A donor in a parabolic dot

The confinement has ω_x = 2, ω_y = 2 and ω_z = 4. In effective atomic units and without spin, H = ½p² + 2x² + 2y² + 8z² − 1/r. Enclose E, the lowest level with L_z = m = 0 and even parity under z → −z, in the 3D continuum.

Bounds, including intermediate ones, are rounded outwards (lower ones down, upper ones up). Gaps and percentages come from the printed numbers.

Expanded, H = H₀ − 1/r with H₀ = ½p² + 2ρ² + 8z², where ρ² = x² + y². Its transverse frequency is 2. Its spectrum in the sector starts at E₀ = 2 + 0.5·4 = 4.

Dropping the harmonic terms leaves the Coulomb level n = 1, so E ≥ −1/2. Giving 0.215p² to the attraction puts its level n = 1 at −0.5/0.43. Then H₀ − 0.215p² starts at 4·√0.57 ≥ 3.019. Together, E ≥ 1.856. From above, the trial function e^(−λr) with nℓ = 1s has ⟨H⟩ = 0.5λ² − λ + 12/λ², and λ = 2.5 gives E ≤ 2.545.

To prove E ≥ ε, show that H − ε has no negative eigenvalue. For a share t of the kinetic energy, write H − ε = [t(p² + λ²)/2 − 1/r] + W. The bracket is diagonal in the Sturmians, which are Coulomb functions with the common exponent λ and ⟨1/r⟩ = 1. Its entries are tλn − 1, with n = radial nodes + ℓ + 1, so only the first few are negative. If W ≥ 0, then W ≥ WP(PWP)⁻¹PW for any projector P (Aronszajn), and with P on a few Sturmians that leaves a finite matrix. For one function φ, with w = ⟨s, Wφ⟩ on each Sturmian s, the determinant changes sign, so that one negative eigenvalue is lifted, if ⟨φ, Wφ⟩ + Σw²/(tλn − 1) < 0. Sturmians left out of a table have w = 0.

Take t = 0.299, λ = 3 and ε = 2.003. Then H₀ − 0.1495p² starts at 4·√0.701 ≥ 3.3490. That is at least ε + tλ²/2 = 3.3485, so W ≥ 0. For the single Sturmian φ with nℓ = 1s,
  Wφ = [2.103/r − 6.503 + 2ρ² + 8z²]φ.
The table has each operator's element between s and φ at λ = 1. By scaling, w is their sum with the weights −6.503/3 ≈ −2.1677, 2/3³ ≈ 0.074074 and 8/3³ ≈ 0.29630, plus 2.103 for s = φ.
s (nℓ) | overlap | ρ² | z² | w | tλn − 1 | w²/(tλn − 1)
1s | 1 | 2 | 1 | 0.3797 | −0.103 | −1.400
2s | −√2/2 | −3√2 | −3√2/2 | 0.5900 | 0.794 | 0.4384
3s | 0 | 2√3 | √3 | 0.7698 | 1.691 | 0.3504
3d | 0 | −√6 | √6 | 0.5443 | 1.691 | 0.1752
4s | 0 | −1 | −1/2 | −0.2222 | 2.588 | 0.01908
4d | 0 | 1 | −1 | −0.2222 | 2.588 | 0.01908
The last column and ⟨φ, Wφ⟩ = 0.3797 add up to −0.018 < 0. That lifts the bracket's only negative entry, so E ≥ 2.003.

Now P takes all Sturmians with n ≤ N. The upper bound is Rayleigh–Ritz's in the same shells, with its own λ, and both are checked in interval arithmetic.
N | functions | λ | t | lower | upper | gap/binding | seconds, given λ
1 | 1 | 3 | 0.299 | 2.003 | 2.55 | 0.28 | 0.01
2 | 2 | 4.5 | 0.1622 | 2.018 | 2.25 | 0.12 | 0.01
3 | 4 | 3.5 | 0.2384 | 2.0305 | 2.082 | 0.026 | 0.01
5 | 9 | 4 | 0.1946 | 2.03269 | 2.0369 | 0.0021 | 0.02
7 | 16 | 6 | 0.09809 | 2.033045 | 2.03333 | 1.4e-4 | 0.02
10 | 30 | 6 | 0.09809 | 2.0331171 | 2.0331244 | 3.7e-6 | 0.02
14 | 56 | 8 | 0.057 | 2.033122245 | 2.033122322 | 3.9e-8 | 0.02
The binding energy obeys 1.966877678 ≤ E₀ − E ≤ 1.966877755, and relative gaps use its lower end. The earlier lower bounds fall short of the best upper one by 129% (free atom), 9.0% (shared kinetic energy) and 1.5% (one-function projection). For a host like InAs (mass 0.023, permittivity 15) the energy unit is 2.78 meV, so this level lies about 5.47 meV below E₀.

Keeping only the lowest angular momenta, at N = 7 and the same λ, with t searched afresh:
max ℓ | its weight in ψ at N = 14 (uncertified) | lower | upper
0 | 0.9812 | 2.025 | 2.17
2 | 0.0184 | 2.03295 | 2.0383
4 | 3.8e-4 | 2.033044 | 2.03343

The best Ritz function's moments (uncertified), with the first trial's in brackets, are ⟨1/r⟩ ≈ 2.18 (2.50), ⟨ρ²⟩ ≈ 0.352 (0.320) and ⟨z²⟩ ≈ 0.107 (0.160).

Other levels, bounded the same way:
sector | level | lower | upper | level − E ≥ | ≤
m = 0, odd in z | 1 | 6.6672 | 6.6673 | 4.6340 | 4.6342
m = 1, even in z | 1 | 4.8305 | 4.8307 | 2.7973 | 2.7976
m = 1, odd in z | 1 | 9.0125 | 9.0127 | 6.9793 | 6.9796

The sector's lowest level of H + gρ² is concave in g, and its slope is the mean ⟨ρ²⟩. So the chords between lower bounds at ±g and E ≤ 2.033122322 enclose that mean.
g | lower at g | lower at −g | mean ≥ | ≤
0.6 | 2.234173453 | 1.808167497 | 0.335 | 0.375
0.06 | 2.054156723 | 2.011853596 | 0.3505 | 0.3545
0.006 | 2.035236086 | 2.031006062 | 0.35229 | 0.35271